Casimir bounds for Ni₉ as a fan of 7 triangles

All 9 sites are Ni²⁺ (s = 1). H = Σ J Sᵢ·Sⱼ over 15 bonds (model values, cm⁻¹):
J = 12 on 1–2, 2–3, 3–4, 4–5, 5–6, 6–7, 7–8
J = −8 on 1–9, 2–9, 3–9, 4–9, 5–9, 6–9, 7–9, 8–9
Bound E₀, the lowest of its 19,683 energies, by splitting H into solvable pieces.

Bounds are rounded outwards (lower ones down, upper ones up). Gaps, the slack and its shares come from the printed numbers.

If H is a sum of pieces, E₀ is at least the sum of their lowest eigenvalues. S(A) sums the spins on the sites A, so S(A)² = Σ s(s+1) + 2Σ Sᵢ·Sⱼ. Two such spins of sizes a and b, coupled to c (written a ⊗ b → c), have S(A)·S(B) = [c(c+1) − a(a+1) − b(b+1)]/2. Images are under (1 8)(2 7)(3 6)(4 5).

Minimizing each bond, E₀ ≥ −7×12×1×(1 + 1) − 8×8×1×1 = −232. That would need S₂·S(1,3) = −2×2 = −4, below its minimum −3.

A star is a site with some of its neighbours. A linear program shares the couplings among stars:
  12 S₂·S(1,3) ≥ −12×1×(2 + 1) = −36; likewise S₇·S(6,8)
  6 S₄·S(3,5) ≥ −6×1×(2 + 1) = −18; likewise S₅·S(4,6)
  −8 S₁·S₉ ≥ −8×1×1 = −8; likewise S₈·S₉
  −8 S₂·S₉ ≥ −8×1×1 = −8; likewise S₇·S₉
  6 S₃·S₄ ≥ −6×1×(1 + 1) = −12; likewise S₅·S₆
  −8 S₃·S₉ ≥ −8×1×1 = −8; likewise S₆·S₉
  −8 S₄·S₉ ≥ −8×1×1 = −8; likewise S₅·S₉
Pairs in several pieces get their full J: 2×6 = 12 on 3–4, 4–5 (and pairs equivalent by symmetry). So E₀ ≥ −2×36 − 2×18 − 2×8 − 2×8 − 2×12 − 2×8 − 2×8 = −196. Triangles such as S(1,2,9)² gain nothing. Bicliques such as S(1,3)·S(2,9) gain nothing.

S(A)², S(B)² and S(A)·S(B) commute, so mixed pieces are solvable too, bonded or not:
  −4 S₉·S(1,2,3) + S(1,2,3)² is least at 1 ⊗ 2 → 3: −4×2 + 6 = −2 [2 images]
  6 S₂·S(1,3) − S(1,3)² is least at 1 ⊗ 2 → 1: 6×(−3) − 6 = −24 [2 images]
  4 S₃·S(2,4) ≥ −4×1×(2 + 1) = −12; likewise S₆·S(5,7)
  4 S₄·S(3,5) ≥ −4×1×(2 + 1) = −12; likewise S₅·S(4,6)
  −4 S₉·S(1,2) + 2 S(1,2)² is least at 1 ⊗ 1 → 2: −4×1 + 2×2 = 0 [2 images]
  −4 S₉·S(3,4) + 2 S(3,4)² is least at 1 ⊗ 1 → 2: −4×1 + 2×2 = 0 [2 images]
  −4 S₉·S(4,5) + 2 S(4,5)² is least at 1 ⊗ 1 → 2: −4×1 + 2×2 = 0
Pairs in several pieces get their full J: 6 + 4 + 2 = 12 on 1–2, 2–3; 2 − 2 = 0 on 1–3; −2×4 = −8 on 1–9, 2–9, 3–9, 4–9; 3×4 = 12 on 3–4, 4–5 (and pairs equivalent by symmetry). Subtract the squares' s(s+1) terms, 22×2 = 44. So E₀ ≥ −2×2 − 2×24 − 2×12 − 2×12 − 44 = −144.

Any state's mean energy bounds E₀ from above. A collinear state with 2, 4, 6, 8 down frustrates 2–9, 4–9, 6–9, 8–9 and gives −7×12 − 4×8 + 4×8 = −84. In a coupled state Sᵢ acts as gᵢS(A) (projection theorem), with g = 1 at first. Joining A to B adds the energy K times the product S(A)·S(B), where K = Σ J gᵢgⱼ over the bonds between them:
  Align S(1,3) to 2: g = 1/2.
  Align S(6,8) to 2: g = 1/2.
  S(6,8) with S₇, 2 ⊗ 1 → 1: product (2 − 6 − 2)/2 = −3, K = 2×12×(1/2) = 12, energy −36; g scales by (6 − 3)/2 = 3/2 and −1/2.
  S(1,3) with S₂, 2 ⊗ 1 → 1: product (2 − 6 − 2)/2 = −3, K = 2×12×(1/2) = 12, energy −36; g scales by (6 − 3)/2 = 3/2 and −1/2.
  S₄ with S(6,7,8), 1 ⊗ 1 → 2: product (6 − 2 − 2)/2 = 1, K = 0, energy 0; g scales by 1/2 and 1/2.
  S(4,6,7,8) with S₅, 2 ⊗ 1 → 1: product (2 − 6 − 2)/2 = −3, K = 12×(1/2) + 12×(3/8) = 10.5, energy −31.5; g scales by (6 − 3)/2 = 3/2 and −1/2.
  S(1,2,3) with S(4…8), 1 ⊗ 1 → 1: product (2 − 2 − 2)/2 = −1, K = 12×(3/4)×(3/4) = 6.75, energy −6.75; g scales by 1/2 and 1/2.
  S(1…8) with S₉, 1 ⊗ 1 → 2: product (6 − 2 − 2)/2 = 1, K = −3×8×(3/8) − 2×8×(−1/4) − 2×8×(9/32) − 8×(−3/16) = −8, energy −8.
So E₀ ≤ −2×36 − 31.5 − 6.75 − 8 = −118.25, with S = 2.

method | certified E₀ | relative gap to −127.07
15 bonds | ≥ −232.00 | 83%
+ 273 stars | ≥ −196.00 | 54%
+ 7 triangles | ≥ −196.00 | 54%
+ 6 bicliques | ≥ −196.00 | 54%
13 pieces as above | ≥ −144.00 | 13%
best mixed pieces found (0.5 s) | ≥ −137.84 | 8.5%
SDP, ⟨O†O⟩ ≥ 0 for O linear in the spins (20 moments, <0.1 s) | ≥ −184.80 | 45%
SDP, O quadratic (366 moments, 0.6 s) | ≥ −129.03 | 1.5%
collinear | ≤ −84.00 | 34%
coupled | ≤ −118.25 | 6.9%
diagonalization (blocks ≤ 750, 1 s) | −127.08 to −127.07 | 0

Uncertified ⟨Sᵢ·Sⱼ⟩, averaged over images, in the ground state (coupled state in brackets): −1.560 (−1.500) on 1–2, 0.508 (0.328) on 1–9, −1.328 (−1.500) on 2–3, −0.226 (−0.219) on 2–9, −1.373 (−0.844) on 3–4, 0.238 (0.328) on 3–9, −1.399 (−1.500) on 4–5, −0.020 (0.063) on 4–9. The last split's slack, −127.07 + 144 = 16.93, divides among its pieces by how far their means in that state (from unrounded correlations) exceed their minima:
piece | mean | minimum | share with images
−4 S₉·S(1,2,3) + S(1,2,3)² | −0.16 | −2 | 22%
−4 S₉·S(3,4) + 2 S(3,4)² | 1.63 | 0 | 19%
−4 S₉·S(4,5) + 2 S(4,5)² | 2.56 | 0 | 15%
4 S₃·S(2,4) | −10.8 | −12 | 14%
6 S₂·S(1,3) − S(1,3)² | −23.03 | −24 | 11%
4 S₄·S(3,5) | −11.09 | −12 | 11%
−4 S₉·S(1,2) + 2 S(1,2)² | 0.63 | 0 | 7%
Rounding makes the shares total 99%.

Diagonalization finds S = 2 for the ground state. It puts other total spins, led by 3, above −124.59, so at least 2.48 cm⁻¹ higher.